An organic radical with 12 nuclei, in a field

An electron spin 1/2 has H = 20 Sᶻ + Σ A S·I (model values, MHz) with 1 × ³¹P (I = 1/2, A = 8), 1 × ¹H (I = 1/2, A = 5), 4 × ²H (I = 1, A = 2) and 6 × ¹H (I = 1/2, A = 1). Bound the lowest energy E at M = Sᶻ + Σ Iᶻ = −11/2, −1/2 and 5/2.

Bounds are rounded outwards (lower ones down, upper ones up), and the pieces' minima and the coefficients in Hψ/ψ are rounded down. Gains and percentages come from the printed bounds.

A star of bonds has no sign problem, so by Perron–Frobenius each group's total spin K is maximal in the lowest state, K = (1/2, 1/2, 4, 3). Give each a piece A S·K + βSᶻ − μm, with m = Sᶻ + Kᶻ. These sum to H − μM if Σβ = 20 + 3μ, and then E ≥ μM + the sum of their minima. Their lower Breit–Rabi levels are −A/4 − μm − ½√(A²(K+½)² + 2Aβm + β²), or AK/2 ± β/2 − μm in the stretched states m = ±(K+½). With μ = 0, β = (11, 7, 1, 1) gives E ≥ −8.801 − 5.552 − 5.399 − 2.387 = −22.139 at every M.

Barta's bound is E ≥ min Hψ/ψ for any ψ > 0, with the off-diagonal elements made negative. View a group as 2K qubits with n up, and take ψ = Π zⁿ. To the diagonal energy, flip-flops add −Σ|A|z(2K − n)/2 with the electron up, and −Σ|A|n/(2z) with it down.

M = −11/2. The basis state Sᶻ = −1/2, Kᶻ = (1/2, 1/2, −3, −3) gives E ≤ −(20 + 8×1/2 + 5×1/2 − 2×3 − 1×3)/2 = −8.75. With μ = −1.2 the minima are:
  A = 8, β = 2.8, at m = 0: −2 − ½√(8² + 2.8²) ≥ −6.238
  A = 5, β = 1.8, at m = 0: −1.25 − ½√(5² + 1.8²) ≥ −3.908
  A = 2, β = 8.4, at m = −7/2: −0.5 − 4.2 − ½√(9² − 117.6 + 8.4²) ≥ −7.614
  A = 1, β = 3.4, at m = −5/2: −0.25 − 3 − ½√(3.5² − 17 + 3.4²) ≥ −4.555
So E ≥ −6.238 − 3.908 − 7.614 − 4.555 + 6.6 = −15.715. With z = (1.7, 1.7, 0.59, 0.23), Hψ/ψ is at least:
  electron up, Σn = 2: −15.21 + 10.8n₁ + 6.75n₂ + 1.59n₃ + 0.615n₄, least at (0, 0, 0, 2): −13.98
  electron down, Σn = 3: −1.25 − 6.353n₁ − 3.971n₂ − 2.695n₃ − 2.674n₄, least at (1, 1, 1, 0): −14.269
So E ≥ −14.269 by Barta. Diagonalizing 20 states certifies [−11.267, −11.266], with ⟨Kᶻ⟩ ≈ (0.29, 0.23, −2.82, −2.87).

M = −1/2. The basis state Sᶻ = −1/2, Kᶻ = (1/2, 1/2, 2, −3) gives E ≤ −(20 + 8×1/2 + 5×1/2 + 2×2 − 1×3)/2 = −13.75. With μ = −0.55 the minima are:
  A = 8, β = 5.4, at m = 0: −2 − ½√(8² + 5.4²) ≥ −6.826
  A = 5, β = 3.4, at m = 0: −1.25 − ½√(5² + 3.4²) ≥ −4.274
  A = 2, β = 5.9, at m = −1/2: −0.5 − 0.275 − ½√(9² − 11.8 + 5.9²) ≥ −5.875
  A = 1, β = 3.65, at m = −3/2: −0.25 − 0.825 − ½√(3.5² − 10.95 + 3.65²) ≥ −2.987
So E ≥ −6.826 − 4.274 − 5.875 − 2.987 + 0.275 = −19.687. With z = (2, 2, 1.8, 1), Hψ/ψ is at least:
  electron up, Σn = 7: −29.15 + 12n₁ + 7.5n₂ + 2.8n₃ + n₄, least at (0, 0, 1, 6): −20.35
  electron down, Σn = 8: −1.25 − 6n₁ − 3.75n₂ − 1.556n₃ − n₄, least at (1, 1, 6, 0): −20.336
So E ≥ −20.35 by Barta. Diagonalizing 55 states certifies [−15.6454, −15.6453], with ⟨Kᶻ⟩ ≈ (0.41, 0.41, 1.52, −2.43).

M = 5/2. The basis state Sᶻ = −1/2, Kᶻ = (1/2, 1/2, 4, −2) gives E ≤ −(20 + 8×1/2 + 5×1/2 + 2×4 − 1×2)/2 = −16.25. With μ = −0.35 the minima are:
  A = 8, β = 7.1, at m = 0: −2 − ½√(8² + 7.1²) ≥ −7.349
  A = 5, β = 4.5, at m = 0: −1.25 − ½√(5² + 4.5²) ≥ −4.614
  A = 2, β = 3.95, at m = 3/2: −0.5 + 0.525 − ½√(9² + 23.7 + 3.95²) ≥ −5.460
  A = 1, β = 3.4, at m = −1/2: −0.25 − 0.175 − ½√(3.5² − 3.4 + 3.4²) ≥ −2.684
So E ≥ −7.349 − 4.614 − 5.460 − 2.684 − 0.875 = −20.982. With z = (2.4, 2.4, 3.5, 7.9), Hψ/ψ is at least:
  electron up, Σn = 10: −66.05 + 13.6n₁ + 8.5n₂ + 4.5n₃ + 4.45n₄, least at (0, 0, 4, 6): −21.35
  electron down, Σn = 11: −1.25 − 5.667n₁ − 3.542n₂ − 1.286n₃ − 0.564n₄, least at (1, 1, 8, 1): −21.311
So E ≥ −21.35 by Barta. Diagonalizing 44 states certifies [−17.450, −17.449], with ⟨Kᶻ⟩ ≈ (0.46, 0.46, 3.39, −1.36).

Each bound's distance from the upper end of E's enclosure, relative to that end's gain below the basis state. The last two bounds optimize a log ψ that is quadratic in the n's:
M | gain | pieces | Barta | quadratic, lower | quadratic, upper
−11/2 | 2.516 | 177% | 119% | −11.50 (9.3%) | −11.252 (0.56%)
−1/2 | 1.8953 | 213% | 248% | −15.90 (13%) | −15.6359 (0.50%)
5/2 | 1.199 | 295% | 325% | −17.76 (26%) | −17.434 (1.3%)